Bound states of a waveguide link with two leads

· · · A · ·
· ← B C · ·
· · D · · ↑
E F G H I J
· K · · L ·

The lettered columns are 2, 3, 3, 3, 2 and 3 wide, and the rows, from the top, 3, 3, 3, 3 and 3 high. Each arrow continues its row or column to infinity. With hard walls, bound the eigenvalues λₙ of −∇² below the continuum.

Bounds are rounded outwards (lower ones down, upper ones up). Gaps and binding energies come from the printed numbers.

The leads are 3 wide, so the continuum's edge is π²/9 = 1.096623. Hersch's method gives each shared border its own number p, and adds p∫ψ² over that border to the energy on one side and −p∫ψ² on the other, which changes nothing in total. Each piece then separates into intervals with these Robin coefficients at their ends (∞ at walls), and λ₁ is at least the lowest piece's level. The table gives each interval's two coefficients and its ground state, with rounded constants and coordinates measured within the piece, and adds up the exact levels, each rounded down.

piece | x ends: ground state | y ends: ground state | level ≥
A | (∞, ∞): sin(πx/3) | (−0.66, ∞): sinh(0.631(3−y)) | 1.096 − 0.398 = 0.698
B | (0.64, 0.21): cos(0.459x − 0.95) | (0.38, ∞): sin(0.691(3−y)) | 0.210 + 0.477 = 0.687
C | (−0.21, ∞): sin(0.339(3−x)) | (∞, 0.66): sin(0.762y) | 0.114 + 0.580 = 0.694
D | (∞, ∞): sin(πx/3) | (−0.54, −0.38): cosh(0.640(3−y) − 0.68) | 1.096 − 0.410 = 0.686
E | (∞, −0.74): sinh(0.630x) | (∞, ∞): sin(πy/3) | −0.397 + 1.096 = 0.699
F | (0.74, −0.05): sin(0.333x + 0.42) | (0.66, ∞): sin(0.762(3−y)) | 0.110 + 0.580 = 0.690
G | (0.05, 0.62): sin(0.383(3−x) + 0.55) | (∞, 0.54): sin(0.735y) | 0.146 + 0.539 = 0.685
H | (−0.62, 0.21): cosh(0.634(3−x) + 0.34) | (∞, ∞): sin(πy/3) | −0.403 + 1.096 = 0.693
I | (−0.21, 0.21): exp(−0.21x) | (1.33, ∞): sin(0.856(3−y)) | −0.045 + 0.733 = 0.688
J | (−0.21, ∞): sin(0.339(3−x)) | (∞, 0.64): sin(0.757y) | 0.114 + 0.573 = 0.687
K | (∞, ∞): sin(πx/3) | (∞, −0.66): sinh(0.631y) | 1.096 − 0.398 = 0.698
L | (∞, ∞): sin(πx/2) | (∞, −1.33): sinh(1.33y) | 2.467 − 1.767 = 0.700

The leads at B and J, with p = −0.64, have π²/9 − 0.64² ≥ 0.687. So λ₁ ≥ 0.685.

Cutting off a lead 1.5 widths down with a Robin wall of coefficient κ leaves a tail that costs at least its threshold minus κ². So λₙ is at least the smaller of that and the cut region's n-th level, which finite elements bound by Lehmann–Goerisch. The same functions, with tails that decay at the rate κ, give upper bounds. Binding is the edge minus the upper bound.

n | κ | lower | upper | binding/edge | gap/binding
1 | 0.5431 | 0.801487 | 0.801515 | 26.9% | 0.0095%
2 | 0.48 | 0.866032 | 0.866088 | 21.0% | 0.024%
3 | 0.365 | 0.963236 | 0.963302 | 12.2% | 0.050%
4 | 0.1745 | 1.06608 | 1.06615 | 2.78% | 0.23%

Neumann cuts at the arrows' tails leave level 5 at or above 1.187, so exactly four levels lie below the edge. The maps give the trial probabilities in percent (uncertified), with the sign of ψ, or ± where both signs matter.

n = 1, with 2% in the leads:
 ·  ·  · <1  ·  ·
 ·  · 11  3  ·  ·
 ·  · 13  ·  ·  ·
 1 26 35  4  1 <1
 ·  4  ·  · <1  ·

n = 2, with 7% in the leads:
  ·   ·   ·  +2   ·   ·
  ·   · +44 +17   ·   ·
  ·   ·  +7   ·   ·   ·
 −1 −12  −7  −1  <1  <1
  ·  −2   ·   ·  <1   ·

n = 3, with 15% in the leads:
  ·   ·   ·  <1   ·   ·
  ·   ·  <1  <1   ·   ·
  ·   ·  <1   ·   ·   ·
 <1  −4  ±1 +10 +30 +38
  ·  −1   ·   ·  +1   ·

n = 4, with 6% in the leads:
  ·   ·   ·  +1   ·   ·
  ·   ·  +1  +3   ·   ·
  ·   ·  −8   ·   ·   ·
 +5 +29 −23  −8  +1  +5
  · +10   ·   ·  <1   ·